Moment hierarchy for the spin-1/2 anisotropic XY model in a field on a partly bond-decorated martini lattice, J = (1, 0.8), η = 0.25, h = 0.5

Spins 1/2 with Pauli matrices X, Y, Z sit on the infinite martini lattice with an extra site on each bond of one kind. Its 2D cell has seven sites (A1 to A3, B, C1 to C3), and B(0,−1) is B shifted by (0,−1) cells. Each cell's nine bonds form two symmetry classes:
class 1, J₁ = 1: A1–C1, A1–C2, A2–C1, A2–C3, A3–C2, A3–C3 (making hexagons)
class 2, J₂ = 0.8: A1–B(0,−1), A2–B, A3–B(−1,0) (original bonds, making three-arm stars)
H = Σ J (XᵢXⱼ + η YᵢYⱼ) − h Σ Zᵢ counts each bond once, with η = 0.25 and h = 0.5. Bound the ground-state energy per site, e.

Bounds and proved ranges are rounded outwards (lower ends down, upper ends up). Gaps and percentages come from the printed numbers.

Let x₁, x₂ be the means of ⟨XX⟩ over each class, y₁, y₂ those of ⟨YY⟩ over each class and m(A), m(B), m(C) those of ⟨Z⟩ over each letter's sites. Then e = (6/7)x₁ + (12/35)x₂ + (3/14)y₁ + (3/35)y₂ − (3/14)m(A) − (1/14)m(B) − (3/14)m(C). Squares give a first bound. Products are symmetrized, so that anticommuting strings cancel, and a string outside H is bounded by ±1.
Call A1 site 0 and C1, C2, B(0,−1) sites 1 to 3, with T₁ = X₀X₁+X₀X₂, T₂ = X₀X₃, T₃ = Y₀Y₁+Y₀Y₂, T₄ = Y₀Y₃ and T₅ = Z₀. For V = 2.6 + 0.6 T₁ + T₂ + 0.3 T₃ + 0.3 T₄ − 0.8 T₅,
  0 ≤ V² = 6.76 + 3.12 T₁ + 5.2 T₂ + 1.56 T₃ + 1.56 T₄ − 4.16 T₅ + 0.36 T₁² + 1.2 T₁T₂ + 0.36 T₁T₃ + 0.36 T₁T₄ − 0.96 T₁T₅ + T₂² + 0.6 T₂T₃ + 0.6 T₂T₄ − 1.6 T₂T₅ + 0.09 T₃² + 0.18 T₃T₄ − 0.48 T₃T₅ + 0.09 T₄² − 0.48 T₄T₅ + 0.64 T₅².
On average T₁ = 2x₁, T₂ = x₂, T₃ = 2y₁, T₄ = y₂, T₅ = m(A), T₁² ≤ 4, T₁T₂ ≤ 2, T₁T₃ ≤ 2, T₁T₄ = 0, T₁T₅ = 0, T₂² = 1, T₂T₃ = 0, T₂T₄ ≤ 1, T₂T₅ = 0, T₃² ≤ 4, T₃T₄ ≤ 2, T₃T₅ = 0, T₄² = 1, T₄T₅ = 0 and T₅² = 1, so 6.24 x₁ + 5.2 x₂ + 3.12 y₁ + 1.56 y₂ − 4.16 m(A) ≥ −14.37.
Call B site 0 and A2, A1(0,1), A3(1,0) sites 1 to 3, with T₁ = X₀X₁+X₀X₂+X₀X₃, T₂ = Y₀Y₁+Y₀Y₂+Y₀Y₃ and T₃ = Z₀. For V = −1.6 − 0.4 T₁ + T₃,
  0 ≤ V² = 2.56 + 1.28 T₁ − 3.2 T₃ + 0.16 T₁² − 0.8 T₁T₃ + T₃².
On average T₁ = 3x₂, T₃ = m(B), T₁² ≤ 9, T₁T₃ = 0 and T₃² = 1, so 3.84 x₂ − 3.2 m(B) ≥ −5.
Call C1 site 0 and A1, A2 sites 1 to 2, with T₁ = X₀X₁+X₀X₂, T₂ = Y₀Y₁+Y₀Y₂ and T₃ = Z₀. For V = 2.3 + T₁ + 0.1 T₂ − 0.8 T₃,
  0 ≤ V² = 5.29 + 4.6 T₁ + 0.46 T₂ − 3.68 T₃ + T₁² + 0.2 T₁T₂ − 1.6 T₁T₃ + 0.01 T₂² − 0.16 T₂T₃ + 0.64 T₃².
On average T₁ = 2x₁, T₂ = 2y₁, T₃ = m(C), T₁² ≤ 4, T₁T₂ ≤ 2, T₁T₃ = 0, T₂² ≤ 4, T₂T₃ = 0 and T₃² = 1, so 9.2 x₁ + 0.92 y₁ − 3.68 m(C) ≥ −10.37.
Multiplying by 0.05151, 0.01953 and 0.05823 and adding gives e ≥ −1.4417 + R, with the remainder R = 0.000005 x₁ + 0.00001 x₂ + 0.000003 y₁ + 0.00536 y₂ − 0.000005 m(A) − 0.00894 m(B) + 0.0000007 m(C) (rounded away from zero). Since x₁ ≥ −1, x₂ ≥ −1, y₁ ≥ −1, y₂ ≥ −1, m(A) ≤ 1, m(B) ≤ 1 and m(C) ≥ −1, R ≥ −0.01433. So e ≥ −1.4561.

Any state bounds e from above. These repeat a unit along the given cell vectors, perhaps with commuting or disjoint gates on top, so that interval arithmetic can evaluate them on the infinite lattice.
optimized unit | repeated by | e ≤
seven unentangled spins | (1,0) (0,1) | −1.2532
seven spins with 9 commuting gates exp(−iθSᶻSᶻ), one a bond, in local axes | (1,0) (0,1) | −1.2614
one 14-site cluster | (1,0) (1,−2) | −1.2607
two 14-site clusters joined by four 4-site gates | (2,−4) (1,0) | −1.2616

The matrix ⟨P†Q⟩ over any list of operators is positive semidefinite in every state. A ground state averaged over symmetries keeps its energy, so entries can be equated under translations and 6 point operations, and many vanish or coincide by spin symmetries and time reversal. Optimizing over the remaining entries, or moments, is a semidefinite program, whose dual certificate is verified in interval arithmetic. Lists are centred on A1, B and C1, with 1 included, and reach is the sum of an operator's sites' distances from the centre, in bonds. For example, with A1, C1, B(0,−1), C2 as sites 0 to 3, the matrix's real part includes
P \ Q | X₀ | X₁ | X₂ | iZ₀Y₂ | iZ₀Y₃
X₀ | 1 | x₁ | x₂ | y₂ | y₁
X₁ | x₁ | 1 | ⟨X₁X₂⟩ | 0 | 0
X₂ | x₂ | ⟨X₁X₂⟩ | 1 | −⟨Z₀Z₂⟩ | 0
iZ₀Y₂ | y₂ | 0 | −⟨Z₀Z₂⟩ | 1 | ⟨Y₂Y₃⟩
iZ₀Y₃ | y₁ | 0 | 0 | ⟨Y₂Y₃⟩ | 1

rung | operators added (how many at each centre) | moments | e ≥ | relative gap to −1.2616 | seconds
1 | X, Y, Z to reach 1 (12+12+9); H's own bond strings to reach 1 (6+6+4) | 31 | −1.2973 | 2.8% | <0.1
2 | X, Y, Z to reach 3 (45+48+36); H's own bond strings to reach 3 (14+18+12) | 230 | −1.2970 | 2.8% | <0.1
3 | other Pauli strings on bonds to reach 1 (21+21+14) | 353 | −1.2649 | 0.26% | 0.1
4 | products of spins two steps apart to reach 2 (63+81+45) | 804 | −1.2631 | 0.12% | 0.3
5 | three-spin products to reach 2 (81+81+27) | 1113 | −1.2626 | 0.079% | 1
6 | H's own bond strings to reach 7 (46+54+42); other Pauli strings on bonds to reach 3 (49+63+42); three-spin products to reach 3 (189+243+135) | 3688 | −1.2619 | 0.024% | 14
Three-spin products live on connected triples.

Starting from rung 5's −1.2626, each group of operators is either dropped or extended by one shell, and the extensions' gains were used to choose rung 6:
operators | e ≥ if dropped | next reach (how many) | moments | e ≥ if extended
X, Y, Z | −1.2628 | 4 (69+75+63) | 1961 | −1.2626
H's own bond strings | −1.2628 | 5 (30+30+24) | 1628 | −1.2623
other Pauli strings on bonds | −1.2628 | 3 (49+63+42) | 1490 | −1.2624
products of spins two steps apart | −1.2633 | 4 (153+162+126) | 2966 | −1.2623
three-spin products | −1.2631 | 3 (189+243+135) | 2164 | −1.2621

Rung 6 raises the −1.4561 worked out above to −1.2619, with a separate certificate that isn't printed. So −1.2619 ≤ e ≤ −1.2616. Diagonalizing 14 sites with periods (1,0) (1,−2) gives an uncertified −1.2617. Minimizing and maximizing a mean under rung 5 and e ≤ −1.2616 bounds it too.
symmetry-averaged mean | rung 6, uncertified | best trial state | proved range
x₁ | −0.949 | −0.949 | −0.962 to −0.933
x₂ | −0.956 | −0.957 | −0.971 to −0.934
y₁ | −0.078 | −0.076 | not run
y₂ | −0.051 | −0.049 | not run
m(A) | 0.165 | 0.165 | not run
m(B) | 0.201 | 0.200 | not run
m(C) | 0.234 | 0.234 | 0.187 to 0.281
XX on A1–A2 (2 steps) | 0.958 | not run | 0.940 to 0.972
XX on A1–A2(0,−1) (2 steps) | 0.958 | not run | 0.938 to 0.972
XX on A1–C3 (3 steps) | −0.945 | not run | −0.959 to −0.927
XX on A1–B (3 steps) | −0.955 | not run | not run
XX on A1–A2(−1,0) (4 steps) | 0.959 | not run | not run

At other values of h, rung 5 and a state with commuting gates, its repeating unit and angles chosen afresh for each row, give these bounds, beside some of the rung's uncertified means:
h | e ≥ | e ≤ | relative gap | m(A) | m(B) | m(C) | XX on A1–A2
0.1 | −1.2149 | −1.2138 | 0.091% | 0.03 | 0.04 | 0.05 | 0.98
0.3 | −1.2308 | −1.2296 | 0.098% | 0.10 | 0.12 | 0.14 | 0.97
0.7 | −1.3106 | −1.3094 | 0.092% | 0.24 | 0.28 | 0.33 | 0.93
0.9 | −1.3757 | −1.3742 | 0.11% | 0.32 | 0.36 | 0.42 | 0.89
1.3 | −1.5586 | −1.5572 | 0.090% | 0.52 | 0.55 | 0.62 | 0.74